The monomer–dimer gas on a two-dimensional net with coordination 4 and 6

The infinite net has sites A, B and C in each cell (r₁,r₂). The bonds are A–A(0,1), A–B, A–C, A–C(−1,0), A–C(0,−1), B–B(0,1), B–C, C–C(0,1) and their translates, where a bare letter means cell 0. Dimers cover bonds, no two sharing a site, with activity z = 2. Bound the pressure p = lim (ln Z)/N per site.

Bounds are rounded outwards (lower ones down, upper ones up), and the gaps between them come from the printed numbers.

By Heilmann–Lieb the matching polynomial's roots are real, with squares x ≤ 4(6 − 1) = 20. So p is the mean of g(x) = ½ ln(1 + 2x), whose derivatives alternate in sign. By Godsil, ⟨xᵏ⟩ counts closed walks of length 2k on the tree of self-avoiding paths.

From A or C, the paths of 1, 2, … steps number 6, 28, 118, 476, 1896, and the closed walks of 2, 4, … steps 6, 6² + 5×5 + 3 = 64, 6³ + 2×6×28 + 5×5² + 3² + 118 = 804, then 10916 and 155102.
From B, the paths of 1, 2, … steps number 4, 16, 74, 318, 1318, and the closed walks of 2, 4, … steps 4, 4² + 2×5 + 2×3 = 32, 4³ + 2×4×16 + 2×5² + 2×3² + 74 = 334, then 4024 and 52802.
With three rings of 3 bonds per cell, the mean first departs from that on the tree of all non-reversing paths at k = 3: 1960/3 − 6×3/3 = 1942/3.

For k = 0, 1, …, the moments mₖ = ⟨xᵏ⟩ begin 1, 16/3, 160/3, 1942/3, 25856/3, 121002, 5273038/3, 26143120. The means of (20 − x)xᵏ begin 44/3, 160/3, 1258/3, 4328, 154114/3, 1987082/3.

A Gauss, Radau or Lobatto rule replaces the spectrum by a few weighted nodes with the same moments up to order K, fixing none, one or both ends of x's range as nodes. The others are the roots of a polynomial that is orthogonal under the weight which vanishes at those ends. The rule integrates a Hermite interpolant of g, whose remainder has one sign, so rules with a node at 0 give lower bounds and the others upper bounds.
K = 1: Lobatto gives (11/15) g(0) + (4/15) g(20), so p ≥ 0.495.
   Gauss gives g(16/3), so p ≤ 1.229.
K = 2: Radau gives (7/15) g(0) + (8/15) g(10), so p ≥ 0.811.
   Radau gives (121/135) g(40/11) + (14/135) g(20) ≈ 0.947 + 0.193, so p ≤ 1.140.
K = 3: Lobatto gives 0.39417 g(0) + 0.55887 g(629/80) + (228/4855) g(20) ≈ 0 + 0.787 + 0.087, so p ≥ 0.874.
   Gauss, from the roots of 112x² − 1633x + 2736, gives 0.6826 g(1.931) + 0.3174 g(12.65) ≈ 0.540 + 0.519, so p ≤ 1.059.
K = 4: Radau, from the roots of 1368x² − 25744x + 91399, gives 0.29604 g(0) + 0.49042 g(4.748) + 0.21354 g(14.07) ≈ 0 + 0.5765 + 0.3600, so p ≥ 0.936.
   Radau, from the roots of 7438x² − 92504x + 123719, gives 0.61524 g(1.5243) + 0.3631 g(10.91) + 0.02167 g(20) ≈ 0.4302 + 0.5678 + 0.0402, so p ≤ 1.039.
K = 5: Lobatto, from the roots of 123719x² − 2081092x + 6322789, gives 0.2659 g(0) + 0.4700 g(3.980) + 0.2542 g(12.84) + 0.009928 g(20) ≈ 0 + 0.5153 + 0.4174 + 0.0184, so p ≥ 0.951.
   Gauss, from the roots of 81173x³ − 1873568x² + 10468095x − 8452202, gives 0.49321 g(0.96815) + 0.35089 g(7.2231) + 0.1559 g(14.89) ≈ 0.26563 + 0.48026 + 0.26712, so p ≤ 1.014.

Gaps are relative to the last row's midpoint, p ≈ 0.987, and K = 9 is skipped.
K | p ≥ | p ≤ | gap/p
6 | 0.968 | 1.007 | 4.0%
7 | 0.973 | 0.998 | 2.5%
8 | 0.979 | 0.995 | 1.6%
10 | 0.9838 | 0.9900 | 0.63%
11 | 0.9845 | 0.9886 | 0.42%
These rules and 11 exact moments took 0.8 s. The Mayer series begins 16/3 − 160/3 + 7768/9 − 51712/3 ≈ −16422, with growing terms. Over a range of z, K = 8 gives:
z | p ≥ | p ≤
1/2 | 0.52823 | 0.52894
1 | 0.7392 | 0.7434
2 | 0.979 | 0.995
4 | 1.240 | 1.278
8 | 1.513 | 1.586
20 | 1.884 | 2.017

The covered share of the sites is ρ = ⟨zx/(1 + zx)⟩. Its derivatives in x alternate too, and the rules without the top node are Padé approximants. These are the first few.
ρ ≤ 16z/(3 + 16z) ≤ 0.9143
ρ ≥ 16z/(3 + 30z) ≥ 0.5079
ρ ≤ (1792z + 8208z²)/(336 + 4899z + 8208z²) ≤ 0.8476
ρ ≥ (21888z + 193024z²)/(4104 + 77232z + 274197z²) ≥ 0.6499
ρ ≤ (1298768z + 16989408z² + 25356606z³)/(243519 + 5620704z + 31404285z² + 25356606z³) ≤ 0.8043
K = 11 gives 0.741 ≤ ρ ≤ 0.758. The Bethe approximation, which ignores rings, gives p ≈ 0.9883, and that is not excluded by the bounds.